Is there a complete gap above band 1 of a rectangular lattice with plane group pm?

An atom in the infinite continuum has H = −∇² + V with

V = −1.5 cos y − 2.5 cos x cos y − 2 cos x sin y.

The coordinates are the phases bᵢ·r of the cell's reciprocal basis, so ∇² = ∂x² + 2∂y², with energies in units of ħ²b₁²/2m. Reciprocal vectors G = (h, j) have integer entries, and |G|² = h² + 2j². Bound Δ = min E₂(k) − max E₁(k), over the whole Brillouin zone of the primitive cell.

Bounds are rounded outwards (lower ones down, upper ones up), and squared distances are rounded up. Percentages and bounds on Δ come from the printed numbers, unless marked “before rounding” or “by slope”.

Term by term V ≥ −(1.5×1 + 2.5×1 + 2×1) = −6, and subdividing the cell proves V ≥ v = −4.48. Treated as separate oscillators (uncertified), the wells give Δ ≈ 1.6.

well at (in units of π) | per primitive cell | V | curvatures κ | quanta √(2κ) | lowest level
(0, 0.15) | 1 | −4.47 | 3.13, 8.94 | 2.50, 4.23 | −1.11
(1, 1.35) | 1 | −2.24 | 2.91, 4.47 | 2.41, 2.99 | 0.46

Symmetry and time reversal leave 1/4 of the zone, a quadrilateral with corners Γ = (0, 0), X = (1/2, 0), Y = (0, 1/2) and S = (1/2, 1/2), where |k|² ≤ 3/4. Plane waves up to a cutoff give upper bounds. On the rest H(k) ≥ d(G) = (|G| − |k|max)² − 4.48. If every d exceeds 0.1, subtracting Σ V|G⟩⟨G|V/(d − 0.1) over them (Schur) gives a lower matrix, whose levels below 0.1 are lower bounds at every k. Where a coarse search puts the edges, the two matrices give:

G² up to | waves | least d | E₁ at S | E₂ at X
4 | 11 | (√6 − 0.866)² − 4.48 ≈ −2.0 | ≤ −1.13, no lower bound | ≤ −0.11, no lower bound
11 | 27 | (√12 − 0.866)² − 4.48 ≈ 2.3 | [−1.60, −1.44] | [−0.320, −0.270]
22 | 51 | (√24 − 0.866)² − 4.48 ≈ 11.8 | [−1.48230, −1.48186] | [−0.28002, −0.27993]
44 | 101 | (√48 − 0.866)² − 4.48 ≈ 32.3 | [−1.48218, −1.48217] | [−0.27999, −0.27998]

With 101 waves, the symmetry points and corners show that Δ ≤ −0.27 + 1.49 = 1.22:

k | levels for V = 0 | E₁ | E₂
Γ | 0, 1 (×2) | [−1.52, −1.51] | [−0.04, −0.03]
X | 1/4 (×2) | [−1.50, −1.49] | [−0.28, −0.27]
Y | 1/2 (×2) | [−1.49, −1.48] | [0.01, 0.02]
S | 3/4 (×4) | [−1.49, −1.48] | [−0.13, −0.12]

In between, use that H(k) − |k|² is affine in k. Cut the domain into six cells and freeze the lowest state of each centre. Its energy is at least E₁ and convex in k, so the corners prove E₁ ≤ −1.40:

corners | top Ritz value there
Γ, (0, 1/4), (1/4, 1/4) | −1.45, −1.48, −1.45
Γ, X, (1/4, 1/4) | −1.43, −1.42, −1.44
(0, 1/4), Y, (1/4, 1/4) | −1.47, −1.42, −1.45
(1/4, 1/4), Y, S | −1.43, −1.41, −1.40
(1/4, 1/4), X, (1/2, 1/4) | −1.45, −1.44, −1.46
(1/4, 1/4), (1/2, 1/4), S | −1.45, −1.46, −1.41

For E₂, cut the domain afresh, and in each cell add to the lower matrix a large multiple of the projector on the centre's lowest state. That has rank one, so the least eigenvalue μ is still at most E₂. For any point c, μ − |k − c|² is concave in k, so its least value at the corners bounds the whole cell. With rounded entries this gives E₂ ≥ −0.31:

corners | μ there | c | squared distance to c | least difference
Γ, Y, (1/4, 1/4) | −0.05, −0.01, −0.15 | (0.12, 0.23) | 0.13, 0.17, 0.02 | −0.18
Γ, (1/4, 0), (1/4, 1/4) | −0.04, −0.20, −0.15 | (0.25, 0.08) | 0.08, 0.02, 0.06 | −0.22
(1/4, 0), X, (1/4, 1/4) | −0.20, −0.30, −0.14 | (0.48, 0.02) | 0.06, 0.01, 0.16 | −0.31
(1/4, 1/4), Y, S | −0.14, 0.00, −0.16 | (0.39, 0.39) | 0.06, 0.18, 0.04 | −0.20
(1/4, 1/4), X, (1/2, 1/4) | −0.16, −0.29, −0.22 | (0.49, 0.05) | 0.14, 0.01, 0.09 | −0.31
(1/4, 1/4), (1/2, 1/4), S | −0.16, −0.22, −0.13 | (0.49, 0.29) | 0.07, 0.01, 0.09 | −0.23

Conversely, E₁ ≥ −1.482176 at S and E₂ ≤ −0.279980 at X, so Δ ≤ 1.202196. The slack is the distance to that, as a share of its size. Now bisect the worst cell repeatedly, each half keeping its parent's bound if that is better. Here the corner values and distances aren't rounded. For comparison, the last column uses only that √(E + 4.48) has slope at most 1 in k, with at least as many cells.

cells | max E₁ ≤ | min E₂ ≥ | Δ ≥ | slack | time | Δ ≥, by slope
2 + 2 | −1.22 | −0.36 | 0.86 | 28% | 53 ms | −2.52
6 + 6 | −1.402 | −0.300 | 1.102 | 8.3% | 0.2 s | −0.81
24 + 24 | −1.465 | −0.281 | 1.184 | 1.5% | 0.9 s | 0.21
100 + 24 | −1.48147 | −0.28003 | 1.20144 | 0.063% | 1.6 s | 0.75
400 + 24 | −1.482174 | −0.280021 | 1.202153 | 0.0036% | 4.6 s | 1.02

So 1.202153 ≤ Δ ≤ 1.202196, and the gap is complete. Before rounding, the cutoff's uncertainty in the two levels behind the upper bound makes up 1.9% of this interval. Discarding the cells whose bounds rule them out puts the maximum within 0.011 of S and the minimum within 0.028 of X, up to symmetry, so the gap is indirect. The oscillator estimate is about 1.3 times the gap.

The same proof at other depths gives:

V scaled by | max E₁ | min E₂ | Δ
0.25 | [0.32, 0.33] | [0.21, 0.22] | [−0.12, −0.10]
0.5 | [−0.21, −0.19] | [0.10, 0.11] | [0.29, 0.32]
0.75 | [−0.81, −0.80] | [−0.06, −0.05] | [0.74, 0.76]
1 | [−1.482176, −1.482174] | [−0.280021, −0.279980] | [1.202153, 1.202196]

The gap opens between 0.25 and 0.5 times this depth.